Weighted clusters for the spin-1/2 Heisenberg model in a field on the trellis lattice, J = (1, 1, 1), h = 2.5

Spins 1/2 sit on the infinite trellis lattice (3³.4²). Its 2D cell has two sites (A1, A2), and A1(1,0) is A1 shifted by (1,0) cells. Each cell's five bonds form three symmetry classes:
class 1, J₁ = 1: A1–A1(1,0), A2–A2(1,0) (making chains)
class 2, J₂ = 1: A1–A2, A1–A2(1,0) (making chains)
class 3, J₃ = 1: A1–A2(0,1) (making dimers)
H = Σ J Sᵢ·Sⱼ − h Σ Sᶻᵢ counts each bond once, with h = 2.5 and ħ = 1. Bound the ground-state energy per site, e.

Bounds are rounded outwards (lower ones down, upper ones up), and a tiny safety margin can shift even round values. Unless stated otherwise, gaps and percentages come from the printed numbers.

Let c₁, c₂, c₃ be the means of ⟨S·S⟩ over each class and m that of ⟨Sᶻ⟩ over the sites. Then e = c₁ + c₂ + 0.5 c₃ − 2.5 m. Let each bond take the field 0.5 |J| from each end. One bond splits by its total Sᶻ, with levels −0.75, 0.25, −0.25, 0.75. Term by term, e ≥ −(5/2) × 0.75 = −1.8750.

Any state bounds e from above. These repeat a unit along the given cell vectors, perhaps with commuting or disjoint gates on top, so that interval arithmetic can evaluate them on the infinite lattice.
optimized unit | repeated by | e ≤
ten unentangled spins | (3,−1) (2,1) | −0.7839
ten spins with 25 commuting gates exp(−iθSᶻSᶻ), one a bond, in local axes | (3,−1) (2,1) | −0.8395
one 16-site and one 2-site cluster | (4,1) (1,−2) | −0.8324
one 14-site cluster joined by two 4-site and one 3-site gate | (3,−1) (1,2) | −0.8554

For Anderson's cluster bound, spread one cell's total couplings, 2 for c₁, 2 for c₂, 1 for c₃ and −5 for m, over the matching terms in a cluster, to make an operator W. Averaged over its symmetry copies, ⟨W⟩ = 2e in the ground state, so e ≥ λ/2 for its lowest eigenvalue λ. The weights can be tuned, and other terms added with weights that cancel over equivalent places, since neither changes that average. These are six of 50 clusters tried with tuned weights, each the best trade-off of bound and simplicity in its size range, except V, picked as a weaker contrast:
I, A1 with its five neighbours: A1, A2(0,1), A2, A2(1,0), A1(1,0), A1(−1,0)
II, A1 with its five neighbours and two further sites: A1, A2(0,1), A2, A2(1,0), A1(1,0), A1(−1,0), A2(1,1), A2(−1,1)
III, a class-3 bond with its eight neighbours: A1, A2(0,1), A1(1,0), A1(−1,0), A2(1,1), A2(−1,1), A2, A1(0,1), A2(1,0), A1(−1,1)
IV, a class-2 bond with its six neighbours and four further sites: A1, A2, A1(−1,0), A2(1,0), A1(1,0), A2(−1,0), A1(0,−1), A2(0,1), A1(1,−1), A2(−1,1), A1(−2,0), A2(2,0)
V, a class-3 bond with four of its eight neighbours and six further sites: A1, A2(0,1), A2, A1(0,1), A2(1,0), A1(−1,1), A1(0,−1), A1(1,−1), A2(0,2), A2(−1,2), A2(1,−1), A1(−1,2)
VI, a square with its ten neighbours: A1, A1(1,0), A2(1,1), A2(0,1), A1(0,1), A2(1,0), A2, A1(1,1), A1(−1,1), A2(2,0), A1(−1,0), A1(2,0), A2(−1,1), A2(2,1)

The table has certified lower bounds on e, with the number of free weights in brackets. The gap is from a row's best bound to the best trial state's energy, relative to that energy's magnitude, 0.8554.
cluster | sites | bonds by class | equal weights | tuned weights | added pair terms | added three-site terms | gap | seconds
I | 6 | 3+4+1 | −1.2248 | −0.9726 (5) | −0.9665 (9) | −0.9572 (17) | 12% | 0.4
II | 8 | 5+4+3 | −0.9975 | −0.9328 (8) | −0.9217 (22) | −0.9105 (65) | 6.4% | 1
III | 10 | 6+8+3 | −0.9907 | −0.9162 (5) | −0.9111 (13) | −0.9038 (38) | 5.7% | 3
IV | 12 | 8+7+4 | −1.0278 | −0.9101 (12) | −0.9026 (54) | not run | 5.5% | 4
V | 12 | 4+8+5 | −1.1799 | −1.0103 (6) | −0.9978 (20) | −0.9868 (74) | 15% | 14
VI | 14 | 10+12+4 | −0.9744 | −0.8993 (8) | −0.8948 (32) | not run | 4.6% | 17
On VI, tuned weights close 63% of the gap from −0.9744 and added pair terms 3.8%. The 10 sites of III beat the 12 of V by 0.083.

Number the sites of VI from 1 to 14. Each row's terms share its weight evenly.
for | terms | equal weight | mean in a ground state of that W | tuned weight
c₁ | 1–2, 3–4 | 0.4 | −0.166 | 0.91
c₁ | 1–11, 2–12, 3–14, 4–13 | 0.8 | −0.249 | 0.86
c₁ | 5–8, 5–9, 6–7, 6–10 | 0.8 | −0.091 | 0.23
c₂ | 1–6, 2–6, 3–5, 4–5 | 2/3 | −0.147 | 1
c₂ | 1–7, 2–10, 3–8, 4–9 | 2/3 | 0.030 | 0.65
c₂ | 7–11, 8–14, 9–13, 10–12 | 2/3 | −0.089 | 0.35
c₃ | 1–4, 2–3 | 0.5 | −0.472 | 0.84
c₃ | 11–13, 12–14 | 0.5 | −0.332 | 0.16
m | 1, 2, 3, 4 | −10/7 | 0.073 | −3.3
m | 5, 6 | −5/7 | 0.216 | −0.47
m | 7, 8, 9, 10 | −10/7 | 0.391 | −0.48
m | 11, 12, 13, 14 | −10/7 | 0.178 | −0.75
Equal weights let m be 0.073 on site 1 but 0.391 on the equivalent site 7. Tuning gives these two terms the weights −0.83 and −0.12, and both means become 0.228 in a mixture of the tuned W's lowest states. For total Sᶻ = 1, 2, 3, 4, 5, W's lowest levels are −1.7221, −1.7822, −1.7987, −1.7983, −1.7798, and no other sector goes below the least of them. With these rounded weights, interval Cholesky factorization proves W ≥ −1.7987, so e ≥ −0.8994. The table's −0.8993 comes from a separate certificate, with the weights tuned to seven decimals.

That optimum still tells apart operators that the lattice makes equivalent. Added terms equalize the sets (a), (b) and (c) in turn, each the best of up to four tried, using four of the 24 further free weights.
set | added terms | mean just before its turn | weight
(a) | SˣSˣ + SʸSʸ on 1–6, 2–6, 3–5, 4–5 | −0.053 | 0.02
(a) | SˣSˣ + SʸSʸ on 1–7, 2–10, 3–8, 4–9 | −0.057 | −0.34
(a) | SˣSˣ + SʸSʸ on 7–11, 8–14, 9–13, 10–12 | −0.038 | 0.32
(b) | Sᶻ₁Sᶻ₁₂, Sᶻ₄Sᶻ₁₄, Sᶻ₂Sᶻ₁₁, Sᶻ₃Sᶻ₁₃ | 0.045 | 0.07
(b) | Sᶻ₇Sᶻ₁₀, Sᶻ₈Sᶻ₉ | 0.000 | −0.07
(c) | SˣSˣ + SʸSʸ on 1–10, 2–7, 3–9, 4–8 | 0.085 | −0.1
(c) | SˣSˣ + SʸSʸ on 5–13, 5–14, 6–11, 6–12 | 0.104 | 0.1
The twelve earlier weights are now 0.87, 0.9, 0.23, 0.96, 0.93, 0.11, 0.89, 0.11, −3.46, −0.45, −0.44, −0.65. With this rounding, W ≥ −1.7930, so e ≥ −0.8965, a gain of 0.0029. With unrounded weights, the three steps bring 43.8%, 39.6% and 16.6% of the gain. The table's −0.8948 comes from a separate certificate, with all 32 free weights tuned to seven decimals.

The best lower bound is the table's entry for VI with added pair terms, whose certificate isn't printed. So −0.8948 ≤ e ≤ −0.8554, which is 0.0715 to 0.1109 below the unentangled state's −0.7839. Diagonalizing 14 sites with periods (3,−1) (1,2) gives an uncertified −0.8784.
uncertified mean | optimum of cluster VI | best trial state | difference × coefficient in e
c₁ | −0.1726 | −0.1479 | 0.0247
c₂ | −0.0276 | −0.0009 | 0.0267
c₃ | −0.2070 | −0.1828 | 0.0121
m | 0.2364 | 0.2461 | −0.0243
The last column adds up to 0.0392, which differs from cluster VI's gap of 0.0394 owing to rounding.

Retuning cluster IV, without added terms, at other values of h gives these bounds, beside its uncertified means:
h | e ≥ | c₁ | c₂ | c₃ | m
1 | −0.6883 | −0.33 | −0.08 | −0.39 | 0.08
1.5 | −0.7387 | −0.30 | −0.07 | −0.35 | 0.13
2 | −0.8136 | −0.27 | −0.05 | −0.30 | 0.17
3 | −1.0383 | −0.13 | 0.02 | −0.15 | 0.29
3.5 | −1.1962 | −0.07 | 0.07 | −0.07 | 0.33
4.5 | −1.6251 | 0.25 | 0.25 | 0.25 | 0.50
Used as a trial state at another h, the original ground state has energy e + (−m)(h − 2.5), which can't be below that row's bound. Since e ≤ −0.8554, h = 3.5 gives m ≤ (−1.1962 + 0.8554)/(−1) ≤ 0.341 and h = 1.5 gives m ≥ (−0.7387 + 0.8554)/1 ≥ 0.116.